Glauber dynamics of the Ising model with mixed couplings in a field on the star lattice 3.12.12

Every site of the star lattice 3.12.12 (each site has 2 triangle bonds and 1 linking bond) has a spin + or −. A configuration's weight has a factor 5/2 per triangle bond with equal spins, 2/5 per linking bond with equal spins and 5 per +. At rate 1 each site is redrawn given the rest. Bound the generator's least nonzero decay rate Δ, for all large periodic systems whose sides are multiples of 6 cells.

All bounds and ranges are rounded outwards (lower limits down, upper ones up). The percentage width comes from the printed bounds.

Dobrushin's bound. A one-site difference between two coupled copies heals at rate 1. It spreads to a neighbour no faster than its influence, the total variation by which it changes that neighbour's law. So Δ ≥ 1 − Σ influence. Throughout, outside neighbours are treated as independent, even if shared or adjacent, which only adds cases. A site's law, as one neighbour (the partner) changes, with one row for each value of its odds:
other neighbours | odds +:− without the partner | P(+) if the partner is +, − | influence
triangle bond:
triangle +, linking + | 5:1 | 25/27, 2/3 | 7/27
triangle +, linking − | 125:4 | 625/633, 25/27 | 350/5697
triangle −, linking + | 4:5 | 2/3, 8/33 | 14/33
linking bond:
triangle ++ | 125:4 | 25/27, 625/633 | 350/5697
triangle +− | 5:1 | 2/3, 25/27 | 7/27
triangle −− | 4:5 | 8/33, 2/3 | 14/33
Here 1 − (2·14/33 + 1·14/33) is −3/11, so it fails.

Pairs. Minus the generator is a sum H of projectors hₓ = 1 − (conditional average over site x), which commute unless adjacent, so H² ≥ H + Σ{h,h′} over bonds. Also {h,h′} ≥ −c(h + h′), with c the two sites' maximal correlation given the rest. The largest distinct values:
bond | their odds without each other | joint weights | c²
triangle | 4:5, 4:5 | [[16,8], [8,25]] | 336²/(24·33·24·33) = 196/1089
linking | 4:5, 4:5 | [[16,50], [50,25]] | 2100²/(66·75·66·75) = 196/1089
So the largest c on each bond equals the largest influence, and this gains nothing on Dobrushin.

The coefficient of h may depend on the other sites, which h leaves alone. An exact check shows {h,h′} + ah + a′h′ ≥ 0 with these a, listed by the site's odds without its partner, for partner +, −:
linking bond: 125:4 → 0.06, 0.181; 5:1 → 0.23, 0.527; 4:5 → 0.243, 0.633
triangle bond: 5:1 → 0.426, 0.14; 125:4 → 0.366, −0.041; 4:5 → 0.543, 0.335
Over its bonds, a site's a add up to 0.06 + 2·0.426 = 0.912 amid triangle ++, linking +; 0.181 + 2·0.366 = 0.913 amid triangle ++, linking −; 0.23 + 0.14 + 0.543 = 0.913 amid triangle +−, linking +; 0.527 + 0.426 − 0.041 = 0.912 amid triangle +−, linking −; 0.243 + 2·0.335 = 0.913 amid triangle −−, linking +; 0.633 + 2·0.14 = 0.913 amid triangle −−, linking −. The largest possible sum is 0.913, so Δ ≥ 0.087.

Clusters. A semidefinite program shares the products in H² among the bonds and the connected sets of k sites, so that each set's Σb{h,h′} + Σah is ≥ 0 for every boundary. Then Δ ≥ 1 − Σa, summed over the sets that contain a site.
k | shapes | boundary cases | Δ ≥ (each a constant) | Δ ≥ (each a depends on the neighbours) | unknowns in the latter | seconds
2 | 2 | 12 | fails (≈ −0.27) | 0.0885 | 12 | 0.02
3 | 2 | 34 | fails (≈ −0.036) | 0.205 | 42 | 0.07
4 | 3 | 63 | 0.201 | 0.267 | 72 | 0.4
5 | 3 | 114 | 0.237 | 0.271 | 119 | 4
Without the positive products of non-neighbours, k = 5 gives 0.214.

Upper bound. Δ ≤ ⟨H²⟩/⟨H⟩ for any test function. Take Σεₓuₓ, with u = 1, −1 on +, − and ε changing sign across linking bonds only. With dₓ = hₓuₓ, the ratio is 1 + 2Σ_bonds Re(ε*ε′)⟨dd′⟩/Σ_sites |ε|²⟨d²⟩. Each average lies between its extremes over all boundary conditions of a surrounding patch:
patch | ⟨d²⟩ | ⟨dd′⟩ triangle | ⟨dd′⟩ linking | Δ ≤
6 sites (0.01 s) | 0.136 to 0.397 | −0.122 to −0.021 | 0.0186 to 0.041 | 0.848
10 sites (0.02 s) | 0.313 to 0.394 | −0.12 to −0.08 | 0.0229 to 0.039 | 0.536
14 sites (0.03 s) | 0.353 to 0.388 | −0.118 to −0.1 | 0.0284 to 0.0388 | 0.412
20 sites (0.7 s) | 0.354 to 0.379 | −0.114 to −0.101 | 0.0358 to 0.0385 | 0.373
Per cell, the last is 1 + (−12·0.101 − 6·0.0358)/(6·0.379). So 0.271 ≤ Δ ≤ 0.373, a width of 27% of the upper bound.